A spin glass with unequal bonds on the square lattice, repeating every 20 sites

The infinite square lattice consists of the integer points (x, y), with metric R² = x² + y². Spins σ = ±1 have H = −Σ J σσ′, with bonds on the pairs at R² = 1. The couplings have periods (5,0) and (0,4). Counting x from 0 along each row, the rows y = 0 to 3 of a cell are abcde, fghij, klmno, pqrst. Two letters name a bond, which may cross into the next cell. Unless listed, J = 1.

Sample 1: J = −1 on de, ej, gl; J = 2 on bq, ch, cr, et, fg, fk, gh, hi, lq, mn, mr, ot; J = −3 on ds; J = 3 on bc, di, in, kp, no, qr.
Sample 2: J = −1 on ae, ap, bc, bq, et, fj, hm, ij, jo, lq, ns, st; J = −2 on ko, pt; J = 2 on bg, cr, gh, gl, kl; J = −3 on cd, fk; J = 3 on ch, ej, lm, no, qr.
Sample 3: J = −1 on af, jo, ko, kp; J = −2 on bg; J = 2 on ap, gl, kl, lm, rs, st; J = 3 on de, ds, in.
Sample 4: J = −1 on fg, fk, pt; J = −2 on ko, qr; J = 2 on bg, bq, gl, kl, ns; J = −3 on ch, fj; J = 3 on et, gh, hm, in, kp, mn, ot, pq, rs.

Bound each sample's ground-state energy per cell, E₀, over all configurations of the infinite lattice.

Per cell, E = −S + 2W, where S is the sum of the strengths |J|, and W is that sum over the broken (positive) terms. A loop with a negative product of J is frustrated: it must break a bond. If such loops are weighted so that those through each term add to at most its strength, their total weight is at most W. Those tried here repeat no letter, and loops must close in the infinite lattice.

Sample 1 has S = 66. Its shortest candidates have 4 terms (aejf, cdsr, fglk, ghml), and the best weights give W ≥ 3. Breaking ae, cd, gl in every cell would pay for these, but gives afjetp no break. Allowing up to 6, 8 terms (18, 84 candidates) gives 13/3, 6.
The certificate puts weight 1 on fglk, aedijokf, bgfjetpq, bchidsrq, chidsnmr, cdstonmr. So E₀ ≥ −66 + 2·6 = −54.
Setting σ = +1 on the whole cell breaks de, ds, ej, gl, so W = 6 and E₀ = −54. The shortest loops proved 50% of W. A ground state can break terms with spare strength only at zero density, and here these are ab, ap, bc, et, gh, hm, in, kp, lm, lq, no, ot, qr.

Sample 2 has S = 61. Its shortest candidates have 4 terms (bchg, cdih, cdsr, deji, fglk, ghml, hinm, klqp, lmrq, mnsr), and the best weights give W ≥ 6. Breaking bc, di, fg, hm, lq, rs in every cell would pay for these, but gives abglkf no break. Allowing up to 6 terms (24 candidates) gives 7.
The certificate puts weight 1 on bchg, cdsr, deji, fglk, hinm, klqp, bghcrq. So E₀ ≥ −61 + 2·7 = −47.
Setting σ = +1 only on a, b, d, e, f, j, s, and reversing all spins with each step of (5,0), breaks bg, di, fg, hm, lq, rs, so W = 7 and E₀ = −47. The shortest loops proved 86% of W. Strength is spare on ab, ae, af, ap, cd, ch, ej, et, fj, fk, gl, jo, ko, lm, mr, no, ns, ot, pt, qr, st.

Sample 3 has S = 53. Its shortest candidates have 4 terms (aejf, bchg, ijon, klqp), and the best weights give W ≥ 4. Breaking ae, bc, ij, kp in every cell would pay for these, but gives afjetp no break. Allowing up to 6 terms (20 candidates) gives 5.
The certificate puts weight 1 on aejf, ijon; 1/2 on abqlkp, bghcrq, bchmlg, bcdihg, klqpto, klmrqp. So E₀ ≥ −53 + 2·5 = −43.
Setting σ = −1 only on a, b, j, p, and reversing all spins with each step of (5,0), breaks bc, bq, ej, ij, pq, so W = 5 and E₀ = −43. The shortest loops proved 80% of W.

Sample 4 has S = 69. Its shortest candidates have 4 terms (abgf, aejf, aetp, bchg, bcrq, cdih, fjok, lmrq), and the best weights give W ≥ 6. Breaking ab, ae, bc, cd, fk, lm in every cell would pay for these, but gives afgbqp no break. Allowing up to 6, 8 terms (26, 98 candidates) gives 7, 8.
The certificate puts weight 1 on abgf, aetp, bchg, fjok, cdinmh, ghmrql, chijetsr, klmnsrqp. So E₀ ≥ −69 + 2·8 = −53.
Setting σ = +1 on the whole cell, and reversing all spins with each step of (5,0), breaks ae, ch, fg, fk, qr, so W = 8 and E₀ = −53. The shortest loops proved 75% of W. Strength is spare on bq, de, ds, et, fj, gh, gl, hm, in, kl, ko, kp, mn, no, ns, ot, pq, rs.

All this took 0.4 s, with the cell's loops already listed.